Bazley's bounds for two electrons on a sphere around a magnetic monopole

Two electrons on a sphere that is pierced evenly by two flux quanta have H = ½(π₁² + π₂²) + V, with V = 3/r along the chord r, for unit radius. For a radius of 3 bohr the energy is E/9 hartree. The π are kinetic momenta, every Landau level is kept, and there is no Zeeman term. E is the second level with total angular momentum 0, whose states are spatially symmetric.

Bounds are rounded outwards (lower ones down, upper ones up). Gaps and other percentages come from the printed numbers.

Write the state as f(r) times the free state in the lowest Landau level. On f, H = 1 + K + V, and means ⟨…⟩ have the weight r⁵ on [0, 2]. Here Krᵏ = ¼k(k + 6) rᵏ − k(k + 4) rᵏ⁻², so Kr² = −12 + 4r² and Kr⁴ = −32r² + 10r⁴. ⟨Krᵏ⟩ = 0 and ⟨r⟩ = 12/7 give ⟨r⁻¹⟩ = 3/5, ⟨r²⟩ = 3, ⟨r³⟩ = 16/3, ⟨r⁴⟩ = 48/5, ⟨r⁵⟩ = 192/11, ⟨r⁶⟩ = 32, ⟨r⁷⟩ = 768/13, ⟨r⁸⟩ = 768/7 and ⟨r⁹⟩ = 1024/5.

K has eigenfunctions f₀ = 1, f₁ = 1 − (1/3)r² and f₂ = 1 − (5/6)r² + (5/32)r⁴, at 0, 4 and 10, and ⟨f₁²⟩ = ⟨1 − (2/3)r² + (1/9)r⁴⟩ = 1 − 2 + 16/15 = 1/15 and ⟨f₂²⟩ = ⟨1 − (5/3)r² + (145/144)r⁴ − (25/96)r⁶ + (25/1024)r⁸⟩ = 1 − 5 + 29/3 − 25/3 + 75/28 = 1/84. If P projects on the first n, Schwarz's inequality gives Bazley's V ≥ P(PV⁻¹P)⁻¹P. K plus this smaller operator is an n × n matrix with all other levels untouched, so its levels are lower bounds. V⁻¹ = r/3 needs
⟨f₀|r|f₀⟩ = ⟨r⟩ = 12/7
⟨f₀|r|f₁⟩ = ⟨r − (1/3)r³⟩ = 12/7 − 16/9 = −4/63
⟨f₁|r|f₁⟩ = ⟨r − (2/3)r³ + (1/9)r⁵⟩ = 12/7 − 32/9 + 64/33 = 68/693
⟨f₀|r|f₂⟩ = ⟨r − (5/6)r³ + (5/32)r⁵⟩ = 12/7 − 40/9 + 30/11 = −2/693
⟨f₁|r|f₂⟩ = ⟨r − (7/6)r³ + (125/288)r⁵ − (5/96)r⁷⟩ = 12/7 − 56/9 + 250/33 − 40/13 = −82/9009
⟨f₂|r|f₂⟩ = ⟨r − (5/3)r³ + (145/144)r⁵ − (25/96)r⁷ + (25/1024)r⁹⟩ = 12/7 − 80/9 + 580/33 − 200/13 + 5 = 149/9009.
Normalized, V⁻¹ ≈ [[0.5714, −0.08197, −0.008817], [−0.08197, 0.4906, −0.1077], [−0.008817, −0.1077, 0.4631]], which is inverted before rounding.
For n = 2, inverting and adding K gives [[1.7930, 0.2996], [0.2996, 6.0883]], with second eigenvalue 3.94065 + √(2.14765² + 0.2996²) ≈ 6.109 < 10, so E − 1 ≥ 6.109.
For n = 3, inverting and adding K gives [[1.798, 0.325, 0.110], [0.325, 6.206, 0.519], [0.110, 0.519, 12.282]], with second eigenvalue 6.185 < 18, so E − 1 ≥ 6.184.

From above, ⟨1/r − (1/3)r⟩ = 3/5 − 4/7 = 1/35 and ⟨1/r − (2/3)r + (1/9)r³⟩ = 3/5 − 8/7 + 16/27 = 47/945 give the Ritz matrix [[1.800, 0.332], [0.332, 6.238]], with second eigenvalue 4.019 + √(2.219² + 0.332²) ≈ 6.263. Here are the bounds on E − 1, with gaps relative to V's shift of this level, about 2.20.
n | lower | upper | gap
2 | 6.109 | 6.263 | 7.0%
3 | 6.184 | 6.203 | 0.86%
4 | 6.1948 | 6.1996 | 0.22%
8 | 6.19868 | 6.19890 | 0.010%
16 | 6.1988685 | 6.1988767 | 0.00037%
32 | 6.19887606 | 6.19887636 | 1.4×10⁻⁵%
The last step divides the gap by 0.00037/(1.4×10⁻⁵) ≈ 26 ≈ 2^4.7, and 97% of the rest is the lower bound's, measured from the middle of the final enclosure. Even functions miss the cusp f′(0)/f(0) = 3/5. Inner projections and Rayleigh–Ritz on 6 powers of r, odd ones included (20 ms), give 6.19887635157 ≤ E − 1 ≤ 6.19887635173. Altogether 7.19887635157 ≤ E ≤ 7.19887635173.